Pairing of 12 active spin-½ atoms in shells of a circular trap: quasi-spin bounds

Above two frozen levels, the model keeps four levels at ε = 0, 1, 2, 3 (in model units), with room for Ω = 3, 4, 5, 6 time-reversed pairs. All 12 spin-½ atoms are paired (seniority 0). With p_j pairs in level j, and S₊ = Σ S_j₊ creating a pair in any state,
H = 2 p₂ + 4 p₃ + 6 p₄ − G S₊S₋, G = 0.8.
Bound the lowest energy E in this sector.

Bounds are rounded outwards (lower ones down, upper ones up), and the terms that go into them to the safe side. Gaps come from the printed numbers, unless stated otherwise.

The levels are quasi-spins 3/2, 2, 5/2, 3, with S_j₊S_j₋ = p_j(Ω_j − p_j + 1). The Fermi sea p = (3, 3, 0, 0) gives E ≤ 6 − 0.8·(3·1 + 3·2) = −1.2. The total quasi-spin is ≤ 9, so its Casimir gives S₊S₋ ≤ 6·13 = 78 and E ≥ 6 − 0.8·78 = −56.4. The state φ that attains 78 fills each level to 1/3, and has energy (1/3)·64 − 62.4 ≤ −41.0.

Cauchy–Schwarz. With weights w = 0.18, 0.24, 0.28, 0.3 of sum 1, S₊S₋ ≤ Σ S_j₊S_j₋/w_j, so H ≥ Σ f_j(p_j) with convex f_j:
f₁ = −(0.8/0.18) p(4 − p), increments −13.3, −4.4, 4.4
f₂ = 2 p − (0.8/0.24) p(5 − p), increments −11.3, −4.7, 2.0, 8.7
f₃ = 4 p − (0.8/0.28) p(6 − p), increments −10.3, −4.6, 1.1, 6.9, 12.6
f₄ = 6 p − (0.8/0.3) p(7 − p), increments −10.0, −4.7, 0.7, 6.0, 11.3, 16.7
The 6 smallest increments end at −4.7 (next: −4.6) and give p = (1, 2, 1, 2), so E ≥ −13.34 − 16 − 10.29 − 14.67 ≥ −54.3.

Schur complement. The state φ draws 6 of 18 places without replacement, so its energy variance is (6·12/17)·[312/18 − (64/18)²] ≤ 19.87. Orthogonal to φ the quasi-spin is ≤ 8, so S₊S₋ ≤ 5·12 and H ≥ 6 − 0.8·60 = −42. With φ's energy rounded down, the lower root of (−41.07 − E)(−42 − E) = 19.87 gives E ≥ −46.02.

Two-level pieces. Write H as a sum of three pieces, each with one step of the spectrum and a share of G, so that E is at least the sum of their minima. With q pairs above level k, a piece is tridiagonal in q, for two quasi-spins that Perron–Frobenius makes maximal.
k | piece | quasi-spins | q | lowest ≥
1 | 2 q − 0.24 S₊S₋ | 3/2, 15/2 | 3 to 6 | −9.316
2 | 2 q − 0.296 S₊S₋ | 7/2, 11/2 | 0 to 6 | −16.531
3 | 2 q − 0.264 S₊S₋ | 6, 3 | 0 to 6 | −17.337
Piece 1 has diagonal (−4.08, −4.48, −3.92, −2.4) and off-diagonal −0.24·(12, √220, √180). Shifted by 9.316, its pivots are 5.24, 3.25, 1.50, 0.00026 > 0.
Piece 2 has diagonal (−3.552, −5.696, −6.656, −6.432, −5.024, −2.432, 1.344) and off-diagonal −0.296·(√132, √300, √432, √480, √420, √252). Shifted by 16.531, its pivots are 13.0, 9.94, 7.23, 4.87, 2.86, 1.24, 0.13 > 0.
Piece 3 has diagonal (−11.088, −10.144, −8.144, −5.088, −0.976, 4.192, 10.416) and off-diagonal −0.264·(√252, 20, √432, √360, √220, √72). Shifted by 17.337, its pivots are 6.25, 4.38, 2.83, 1.62, 0.832, 3.11, 26 > 0.
Summing all three, E ≥ −43.19.

Barta. No off-diagonal element of H is positive, so E is at least the least local energy Hψ/ψ of any ψ > 0. With the amplitude Π x_j^p_j on each placement of the 6 pairs, Hψ/ψ = Σ 2ε_j p_j − G[6 + (Σ p_j/x_j)(Σ (Ω_j − p_j) x_j)]. For x = 1, 0.85, 0.739, 0.653, the five lowest of the 69 fillings p and the highest are
(3, 3, 0, 0): 6 − 0.8·(6 + 6.5295·8.463) ≥ −43.01
(2, 4, 0, 0): 8 − 0.8·(6 + 6.706·8.613) ≥ −43.01
(0, 0, 0, 6): 36 − 0.8·(6 + 9.1884·10.095) ≥ −43.01
(0, 4, 2, 0): 16 − 0.8·(6 + 7.4123·9.135) ≥ −42.97
(0, 1, 5, 0): 22 − 0.8·(6 + 7.9424·9.468) ≥ −42.96
(3, 0, 0, 3): 18 − 0.8·(6 + 7.5942·9.054) ≥ −41.81
So E ≥ −43.01.

The projected BCS state (S₁₊ + 0.86 S₂₊ + 0.75 S₃₊ + 0.66 S₄₊)⁶|0⟩/6! has a squared norm of about 1091, the t⁶ coefficient of (1 + t)³ (1 + 0.7396 t)⁴ (1 + 0.5625 t)⁵ (1 + 0.4356 t)⁶. It has ⟨p⟩ ≈ 1.37, 1.51, 1.57, 1.55 and, from unrounded values, Σ 2ε_j⟨p_j⟩ ≤ 18.5881 and ⟨S₊S₋⟩ ≥ 76.3145, so E ≤ 18.5881 − 0.8·76.3145 ≤ −42.463. Barta's least and greatest local energies Hψ/ψ for a converged ψ > 0 (69 components, 10 ms) give −42.466 ≤ E ≤ −42.465, with ⟨p⟩ ≈ 1.37, 1.53, 1.57, 1.54. That upper bound is a gain of 41.265 on the sea, of which this projected state misses 0.0048%.

The column G = 0.8 gives the gap from each lower bound above to −42.465, as a share of that gain. The other two use their own gains, and retuned, unrounded bounds.
method | G = 0.2 | G = 0.8 | G = 3.2 | time
Casimir | 256% | 34% | 7.3% | <1 ms
Cauchy–Schwarz | 80% | 29% | 25% | 20 ms
Schur | 202% | 8.6% | 0.058% | <1 ms
two-level pieces | 49% | 1.8% | 0.087% | 10 ms
Barta | 34% | 1.3% | 0.062% | 20 ms